Density-matrix bounds for NO₂S as the N–O1 bond stretches, (7e, 7o)

The model geometry is planar C2v, with these bond lengths in Å: N–S 1.76; each N–O 1.20. Angle: O1–N–O2 128°. From there N–O1 is set to r = 1, 1.2, 1.4, 1.7 and 2 Å, the pieces moving rigidly. At each point H is the Coulomb Hamiltonian of 7 electrons in the 7 natural orbitals of a ²A′ CASSCF/cc-pVDZ solution, with 16 inner orbitals (13 a′, 3 a″) kept full. This finite model is defined by its integrals in double precision, and its lower bounds say nothing about the continuum.

Orbitals at 1.2 Å (Cs labels; main atomic weights):
1 (a′): σ(N–O1); O1 2p 48%, N 2p 24%
2 (a′): σ(N–O2); O2 2p 51%, N 2p 34%
3 (a″): mixed π; O2 2p 67%, O1 2p 20%
4 (a′): S 3p
5 (a″): π*(N–O); N 2p 43%, O2 2p 29%
6 (a′): σ*(N–O2); O2 2p 31%, N 2s 27%, N 2p 19%
7 (a′): σ*(N–O1); N 2p 37%, O1 2p 31%

E(r) is H's lowest doublet eigenvalue, in millihartree (mEh) from −601.535 hartree. The correlation energy will mean its depth below Φ, the high-spin determinant of these orbitals with most weight in that state. How do the lower bounds hold up along this path, and what do they prove about its shape?

Energy bounds are rounded outwards (lower ones down, upper ones up). The gaps and percentages that follow come from the printed numbers.

⟨H⟩ is linear in the one- and two-electron density matrices (the moments), so its minimum under conditions that every state obeys is a lower bound, here certified in interval arithmetic. The minimizing moments are called the optimum. With annihilators a, occupations n = a†a and their total N, ⟨B†B⟩ ≥ 0 for any linear combination B of monomials aa (D), a†a† (Q) or a†a (G). For aaa (T1) or a†aa (T2), the three-electron terms cancel in ⟨B†B + BB†⟩ ≥ 0. With S_z = S = 1/2, the sum rules are ⟨X(N↑ − 4)⟩ = ⟨X(N↓ − 3)⟩ = ⟨XS₊⟩ = 0 for X = 1 or a†a.

Full CI gives the trial state Ψ (²A′), which is numerically exact, so the gaps below are the lower bounds' own slack.
r | natural occupations | weight of Φ | correlation energy | E ≤
1 Å | 1.99 1.98 1.95 1.00 0.05 0.02 0.01 | 0.96 | 83.7 | −3.812
1.2 Å | 1.99 1.97 1.92 1.00 0.08 0.03 0.01 | 0.94 | 103 | −103.305
1.4 Å | 1.97 1.96 1.92 1.00 0.08 0.04 0.03 | 0.93 | 122 | −77.434
1.7 Å | 1.97 1.95 1.91 1.00 0.09 0.05 0.03 | 0.92 | 134 | −24.328
2 Å | 1.97 1.97 1.91 1.00 0.09 0.03 0.03 | 0.93 | 124 | 9.559

Lower bounds, with each gap as a share of the correlation energy:
r | DQ | DQG | DQG+T1 | DQG+T1+T2
1 Å | −213 (250%) | −7.42 (4.3%) | −5.249 (1.7%) | −4.059 (0.30%)
1.2 Å | −368 (257%) | −108.40 (4.9%) | −105.295 (1.9%) | −103.631 (0.32%)
1.4 Å | −433 (291%) | −84.93 (6.1%) | −79.54 (1.7%) | −77.783 (0.29%)
1.7 Å | −460 (325%) | −33.76 (7.0%) | −27.02 (2.0%) | −24.788 (0.34%)
2 Å | −440 (363%) | 1.26 (6.7%) | 6.75 (2.3%) | 9.124 (0.35%)
mean seconds | 0.5 | 0.8 | 1.6 | 10

Next is the DQG optimum, uncertified. An eigenvalue is the least value of a condition's mean square over B with coefficients of norm 1 (– if above −10⁻⁵).
r | DQG gap | largest difference from Ψ's occupations | T1 eigenvalue | T2 eigenvalue | gap closed by T1
1 Å | 3.608 | 0.0042 | −0.0034 | −0.0048 | 60%
1.2 Å | 5.095 | 0.0068 | −0.0046 | −0.0068 | 61%
1.4 Å | 7.496 | 0.010 | −0.0074 | −0.0095 | 72%
1.7 Å | 9.432 | 0.013 | −0.0087 | −0.013 | 71%
2 Å | 8.299 | 0.012 | −0.0076 | −0.011 | 66%

At 1.2 Å, Ψ has the leading weights |2221000⟩ 0.943, |2201200⟩ 0.030, |2111110⟩ 0.011 (digits are occupations of that point's natural orbitals, in order). The DQG optimum violates T2, for example on orbitals 1 [σ(N–O1)], 2 [σ(N–O2)], 3 [mixed π], 5 [π*(N–O)], 6 [σ*(N–O2)] and 7 [σ*(N–O1)]. Take B₁ = a†₅↑a₇↓a₆↓, B₂ = a†₃↑a₇↓a₂↓ and B₃ = a†₃↑a₇↓a₁↓ (braces are anticommutators).
rounded mean of | Ψ | DQG
{B₁†, B₁} = (1−n₅↑)n₆↓n₇↓ + n₅↑(1−n₆↓)(1−n₇↓) = n₅↑ − n₅↑n₆↓ − n₅↑n₇↓ + n₆↓n₇↓ | 0.0327 | 0.0342
{B₂†, B₂} = n₂↓(1−n₃↑)n₇↓ + (1−n₂↓)n₃↑(1−n₇↓) | 0.0066 | 0.0043
{B₃†, B₃} = n₁↓(1−n₃↑)n₇↓ + (1−n₁↓)n₃↑(1−n₇↓) | 0.0023 | 0.0016
{B₁†, B₂} = [n₇↓ + (1−n₇↓)]a†₃↑a†₆↓a₅↑a₂↓ = a†₃↑a†₆↓a₅↑a₂↓ | 0.0102 | 0.0113
{B₁†, B₃} = [n₇↓ + (1−n₇↓)]a†₃↑a†₆↓a₅↑a₁↓ = a†₃↑a†₆↓a₅↑a₁↓ | 0.0006 | −0.0007
{B₂†, B₃} = [(1−n₃↑)n₇↓ − n₃↑(1−n₇↓)]a†₂↓a₁↓ = −(n₃↑ − n₇↓)a†₂↓a₁↓ | 0.0017 | 0.0030
For B = B₁ − 2B₂ + 2B₃, the last column gives ⟨B†B + BB†⟩ = 0.0342 + 4×0.0043 + 4×0.0016 − 4×0.0113 − 4×0.0007 − 8×0.0030 = −0.0142, against 0.0163 in Ψ. Alone, this 3×3 block gives E ≥ −108.38, closing 0.4% of the gap.

That optimum also violates T1, for example on orbitals 2 [σ(N–O2)], 6 [σ*(N–O2)] and 7 [σ*(N–O1)]. For B = a₇↓a₆↓a₂↓, {B†, B} = n₂↓n₆↓n₇↓ + (1−n₂↓)(1−n₆↓)(1−n₇↓) = 1 − n₂↓ − n₆↓ − n₇↓ + n₂↓n₆↓ + n₂↓n₇↓ + n₆↓n₇↓ has the mean 0.0004 in Ψ, but −0.0008 in that optimum. Alone, this inequality gains next to nothing.

At 1.7 Å, where the DQG gap is largest in mEh, Ψ has the leading weights |2221000⟩ 0.918, |2201200⟩ 0.034, |2021020⟩ 0.020. The DQG optimum violates T1, for example on orbitals 2 [σ(N–O1)], 3 [π(N–O2)], 5 [π*(N–O2)] and 6 [σ*(N–O1)]. Take B₁ = a₆↓a₃↓a₃↑ and B₂ = a₅↓a₃↓a₂↑.
rounded mean of | Ψ | DQG
{B₁†, B₁} = n₃↑n₃↓n₆↓ + (1−n₃↑)(1−n₃↓)(1−n₆↓) = 1 − n₃↑ − n₃↓ − n₆↓ + n₃↑n₃↓ + n₃↑n₆↓ + n₃↓n₆↓ | 0.0576 | 0.0567
{B₂†, B₂} = n₂↑n₃↓n₅↓ + (1−n₂↑)(1−n₃↓)(1−n₅↓) | 0.0021 | 0.0013
{B₁†, B₂} = [n₃↓ + (1−n₃↓)]a†₃↑a†₆↓a₅↓a₂↑ = a†₃↑a†₆↓a₅↓a₂↑ | 0.0084 | 0.0153
In the last column the cross term's size exceeds the Cauchy–Schwarz limit √(0.0567×0.0013) = 0.0086. For B = B₁ − 3B₂, ⟨B†B + BB†⟩ = 0.0567 + 9×0.0013 − 6×0.0153 = −0.0234, against 0.0261 in Ψ. Alone, this 2×2 block gives E ≥ −33.72, closing 0.4% of the gap.

That optimum also violates T2, for example on orbitals 2 [σ(N–O1)], 3 [π(N–O2)], 5 [π*(N–O2)] and 6 [σ*(N–O1)]. Take B₁ = a†₂↑a₆↑a₃↓ and B₂ = a†₂↑a₅↑a₂↓.
rounded mean of | Ψ | DQG
{B₁†, B₁} = (1−n₂↑)n₃↓n₆↑ + n₂↑(1−n₃↓)(1−n₆↑) = n₂↑ − n₂↑n₃↓ − n₂↑n₆↑ + n₃↓n₆↑ | 0.0630 | 0.0631
{B₂†, B₂} = (1−n₂↑)n₂↓n₅↑ + n₂↑(1−n₂↓)(1−n₅↑) | 0.0038 | −0.0003
{B₁†, B₂} = [(1−n₂↑) + n₂↑]a†₃↓a†₆↑a₅↑a₂↓ = a†₃↓a†₆↑a₅↑a₂↓ | 0.0084 | 0.0154
The last column's −0.0003 for B₂ is already impossible, and the cross term makes it worse. For B = B₁ − 3B₂, ⟨B†B + BB†⟩ = 0.0631 − 9×0.0003 − 6×0.0154 = −0.0320, against 0.0468 in Ψ. Alone, this 2×2 block gives E ≥ −33.73, closing 0.3% of the gap.

At 2 Å, Ψ has the leading weights |2221000⟩ 0.928, |2201200⟩ 0.034, |1211110⟩ 0.0067. The DQG optimum violates T1, for example on orbitals 1 [σ(N–O2)], 2 [σ(N–O)], 5 [π*(N–O2)] and 6, 7 [σ*(N–O)]. Take B₁ = a₆↑a₅↑a₂↓, B₂ = a₇↑a₅↑a₂↓ and B₃ = a₆↑a₅↑a₁↓.
rounded mean of | Ψ | DQG
{B₁†, B₁} = n₂↓n₅↑n₆↑ + (1−n₂↓)(1−n₅↑)(1−n₆↑) = 1 − n₂↓ − n₅↑ − n₆↑ + n₂↓n₅↑ + n₂↓n₆↑ + n₅↑n₆↑ | 0.0080 | 0.0068
{B₂†, B₂} = n₂↓n₅↑n₇↑ + (1−n₂↓)(1−n₅↑)(1−n₇↑) | 0.0090 | 0.0038
{B₃†, B₃} = n₁↓n₅↑n₆↑ + (1−n₁↓)(1−n₅↑)(1−n₆↑) | 0.0052 | 0.0034
{B₁†, B₂} = [n₂↓n₅↑ − (1−n₂↓)(1−n₅↑)]a†₆↑a₇↑ = −(1 − n₂↓ − n₅↑)a†₆↑a₇↑ | 0.0048 | 0.0038
{B₁†, B₃} = [n₅↑n₆↑ − (1−n₅↑)(1−n₆↑)]a†₂↓a₁↓ = −(1 − n₅↑ − n₆↑)a†₂↓a₁↓ | 0.0012 | 0.0053
{B₂†, B₃} = [n₅↑ + (1−n₅↑)]a†₂↓a†₇↑a₆↑a₁↓ = a†₂↓a†₇↑a₆↑a₁↓ | −0.0025 | −0.0019
For B = B₁ − B₂ − B₃, the last column gives ⟨B†B + BB†⟩ = 0.0068 + 0.0038 + 0.0034 − 2×0.0038 − 2×0.0053 − 2×0.0019 = −0.0080, against 0.0052 in Ψ. Alone, this 3×3 block, the better of two tried, gives E ≥ 1.28, closing 0.2% of the gap.

One point's lower bound and another's upper bound enclose E(2 Å) − E(1.2 Å), which the trial energies put at 112.864.
conditions | at least | at most | width over that
DQG | 1.26 − (−103.305) = 104.565 | 9.559 − (−108.40) = 117.959 | 12%
DQG+T1 | 6.75 − (−103.305) = 110.055 | 9.559 − (−105.295) = 114.854 | 4.3%
DQG+T1+T2 | 9.124 − (−103.305) = 112.429 | 9.559 − (−103.631) = 113.19 | 0.67%
DQG proves that 1.2 Å is the lowest of these points in this orbital space, whereas DQ cannot rule out 1 Å, 1.4 Å, 1.7 Å or 2 Å.